14 s and d bosons between the U(5), O(6) and SU(3) limits: the lowest L = 0 level

In the interacting boson model of a nucleus, 14 bosons occupy one s and five d states. With n_d the number of d bosons, d̃_m = (−1)^m d_(−m) and T_k = [d† × d̃] coupled to rank k,
H = 11 n_d − Q·Q + 2 T₃·T₃, Q = d†s + s†d̃ − 0.6 (√7/2) T₂,
in units of the quadrupole strength. Bound E, the lowest energy with angular momentum L = 0.

After allowing for any numerical error, bounds are rounded outwards (lower ones down, upper ones up), and gaps come from the printed numbers. In the pair matrices, diagonal elements are rounded down, and the others away from zero.

Q = 0.4 Q′ + 0.6 Q″ mixes generators of O(6) and SU(3), so Q·Q = 0.4 Q′·Q′ + 0.6 Q″·Q″ − 0.42 T₂·T₂. In the labels σ of O(6) and τ of O(5), Q′·Q′ = σ(σ + 4) − τ(τ + 3), while Q″·Q″ = C/2 − 3L(L + 1)/8 with the SU(3) Casimir C = λ² + μ² + λμ + 3λ + 3μ, and T₂·T₂ = [4n_d(n_d + 5) − 4τ(τ + 3) + L(L + 1)]/14. Also T₃·T₃ = τ(τ + 3)/2 − L(L + 1)/10. So at L = 0, H = f − 0.4 σ(σ + 4) − 0.3 C, with f = 11.6 n_d + 0.12 n_d² + 1.28 τ(τ + 3), and E is at least the sum of the parts' minima. This L allows τ = 0, 3, 6, 9, 12 with n_d = τ, τ + 2, …, and f is least at n_d = 0, τ = 0. With σ ≤ 14 and C ≤ 28·31 (at λ = 28, μ = 0), E ≥ 0 − 100.8 − 260.4 ≥ −361.20. The first two parts both conserve τ, and together are tridiagonal in n_d, since σ(σ + 4) = 14·18 − P†P with P = d̃·d̃ − s². At τ = 0 the diagonal is (−28, −20.32, −5.28, 17.12, 46.88, 84, 128.48, 180.32) and the off-diagonal −0.4·(√1820, √3696, √4860, √4928, √3900, √2160, √476), with no eigenvalue below −51.04. Next, τ = 3 has none below −14.08, τ = 6 none below 55.63 and τ = 9 none below 156.15, nor does the remaining τ. So E ≥ −51.04 − 260.4 ≥ −311.44.

H is also a sum over 91 pairs, once one-body terms are shared among 13 partners. On the pair states (s², d²) of spin 0, (sd, d²) of spin 2 and d² of spin 4, the pair Hamiltonian, rounded so that its lowest eigenvalues can only fall, is [−0.7693, −4.4722; −4.4722, −4.9877], [−1.4485, 2.245; 2.245, 5.3423] and 1.9123, with lowest eigenvalues ≥ −7.8232, −2.1236 and 1.9123. So E ≥ 91·(−7.8232) ≥ −711.92. Fixing ⟨L·L⟩ = 0 gives −360.50. That optimum is no state, since its unrounded moments give ⟨|d†s − s†d̃|²⟩ ≈ −231 and ⟨T₃·T₃⟩ ≈ −45.

Squares of one-body operators can't be negative, so they can be subtracted from H first, as can any multiple of L·L, which vanishes in this sector. The best choice, rounded, is O₁†·O₁ + 2.19 T₃·T₃ + 0.431 L·L, with O₁ = −0.24 d†s + 0.34 s†d̃ + 0.07 (√7/2) T₂. The pair matrices become [−0.8136, −4.1073; −4.1073, 5.4105], [−2.0882, 2.2319; 2.2319, 3.5393] and −2.8673, with lowest eigenvalues ≥ −2.8547, −2.866 and −2.8673. So E ≥ 91·(−2.8673) ≥ −260.93. Unrounded, the bound is −260.42. Reoptimized, it falls to −261.78 without the squares of rank 2 and −276.00 without T₃·T₃, while any other one kind can be left out to these digits.

The lowest L = 0 states of the three symmetry limits, and diagonalization (588 states), give upper bounds. The relaxations' moments are uncertified.
source | bound on E | ⟨n_d⟩ | ⟨n_d²⟩ | ⟨Q·Q⟩ | ⟨T₃·T₃⟩
U(5) vibrator | ≤ −69.99 | 0 | 0 | 70.00 | 0
O(6) γ-soft rotor | ≤ −198.05 | 6.07 | 40.73 | 264.79 | 0.00
SU(3) rotor | ≤ −215.37 | 8.99 | 84.12 | 331.50 | 8.63
diagonalization | ≤ −247.48 | 6.44 | 45.43 | 326.51 | 4.08
with squares (40 ms) | ≥ −260.42 | 6.51 | 48.92 | 332.01 | 0.00
pairs and L·L (20 ms) | ≥ −360.50 | 7.46 | 104.50 | 353.03 | −44.78
So −260.42 ≤ E ≤ −247.48, with the lower bound from the unrounded squares, which aren't printed. Relative to the quadrupole energy 326.51, the gaps are 35% for the separate Casimirs, 20% for the tridiagonal bound, 35% for pairs with ⟨L·L⟩ fixed and 4.0% with squares.

Two lower bounds and the upper bound, for even L up to 8:
L | tridiagonal | with squares | E ≤
0 | −311.44 | −260.42 | −247.48
2 | −302.63 | −257.83 | −243.20
4 | −289.49 | −251.76 | −233.55
6 | −272.17 | −242.10 | −219.03
8 | −250.80 | −228.68 | −200.09
E(2) − E(0) lies between −10.35 and 17.22, so these bounds don't order the two.